A Landau-level droplet of eight spin-polarized fermions at L = 78 with second-level Coulomb repulsion: bounds from smaller clusters

Eight spin-polarized fermions in the plane are restricted to one Landau level, with orbitals of angular momentum 0, 1, 2, … and total angular momentum L = 78, which leaves 30,588 states. A pair of relative angular momentum m (odd) has the energy V_m = [(2m − 1)!!/(2m)!!] (8m − 3)(8m − 11)/[16(2m − 1)(2m − 3)], which is 1/r in the n = 1 level, scaled. Bound the least interaction energy E.

Bounds are rounded outwards (lower ones down, upper ones up), the certificate's constant down, and the first term of each S(x) up. Gaps come from the printed numbers.

The energy is Σ V_m n_m, where n_m ≥ 0 is the mean number of pairs with that m, so conditions on the n_m bound it from below. The m of the 28 pairs sum to 8/2 times the part of L that isn't in the centre of mass, so Σ m n_m ≤ 8·78/2 = 312, a mean m ≤ 78/7. The optimum, on the convex hull of V_m, is n₁₁ = 26 and n₁₃ = 2, with V₁₁ ≈ 0.1724 and V₁₃ ≈ 0.1582, so E ≥ 26·0.1724 + 2·0.1582 → 4.79.

The guiding-centre structure factor at wave number √x is a mean square. Averaged over directions, that says S(x) = 4 exp(x/2) + Σ n_m L_m(x) ≥ 0, with Laguerre's L_m. With the first term rounded up, that optimum has S(0.3) ≈ 4.65 + 26·(−0.465) + 2·(−0.460) ≈ −8.4. Imposing it at 19 points up to x = 5 gives 5.75, at n₁ ≈ 0.265, n₅ ≈ 14.38, n₁₁ ≈ 3.47, n₁₃ ≈ 1.53, n₁₇ ≈ 0.950, n₂₁ ≈ 2.30 and n₂₃ ≈ 5.10 (rounded afterwards). The rounded certificate is V_m ≥ 0.3492 − 0.00944 m + 0.152 L_m(0.3) + 0.0364 L_m(0.4) + 0.00525 L_m(0.8) + 0.0255 L_m(1) + 0.0000835 L_m(5) for m = 1, 3, …, 77, so E ≥ 28·0.3492 − 0.00944·312 − 0.152·4.65 − 0.0364·4.89 − 0.00525·5.97 − 0.0255·6.6 − 0.0000835·48.73 ≥ 5.74. The unrounded certificate, which isn't printed, proves the stronger 5.75.

Clusters give another bound. Let e_k(M) be the least energy of k particles with angular momentum M. Any k of the eight have the same energy per pair as the whole, and a mean internal M ≤ 78(k − 1)/7, so the lower convex hull of e_k over all M ≤ 78 bounds that energy. Only M near the mean are listed, but the hull also takes in the others, bounded by diagonalization or by the hull for k − 1.
k = 3, mean M ≤ 156/7: for M = 18 to 27, e₃ ≥ 0.5885, 0.5885, 0.5809, 0.5409, 0.5409, 0.5348, 0.5034, 0.5034, 0.4984, 0.4728. The hull rests on M = 21 and 24, so E ≥ (28/3)·[(4/7)·0.5409 + (3/7)·0.5034] ≥ 4.89.
k = 4, mean M ≤ 234/7: for M = 29 to 38, e₄ ≥ 1.2495, 1.1779, 1.1779, 1.1636, 1.1516, 1.0976, 1.0976, 1.0859, 1.0767, 1.0321. The hull rests on M = 30 and 34, so E ≥ (28/6)·[(1/7)·1.1779 + (6/7)·1.0976] ≥ 5.17.

From above, the best single configuration, in the orbitals 1, 8, 9, 10, 11, 12, 13, 14, has n₁, n₃, …, n₁₅ ≈ 2.56, 3.93, 2.63, 2.62, 2.86, 2.02, 1.51, 1.55 and, from all its unrounded n_m, E ≤ 6.27. Diagonalization gives 1.14, 3.64, 4.70, 3.62, 2.54, 1.91, 1.61, 1.45 and E ≤ 6.04.
bound | largest matrix | E ≥ | gap/6.04 | time
pairs | 1 | 4.79 | 21% | –
pairs and S(x) | 1 | 5.75 | 4.8% | 0.1 s
k = 3 | 61 | 4.89 | 19% | 20 ms
k = 4 | 632 | 5.17 | 14% | 0.5 s

For L = 75 to 80, the best of these methods, rerun at each L, put E in [5.86, 6.17], [5.82, 6.11], [5.79, 6.07], [5.75, 6.04], [5.71, 6.01], [5.67, 5.96].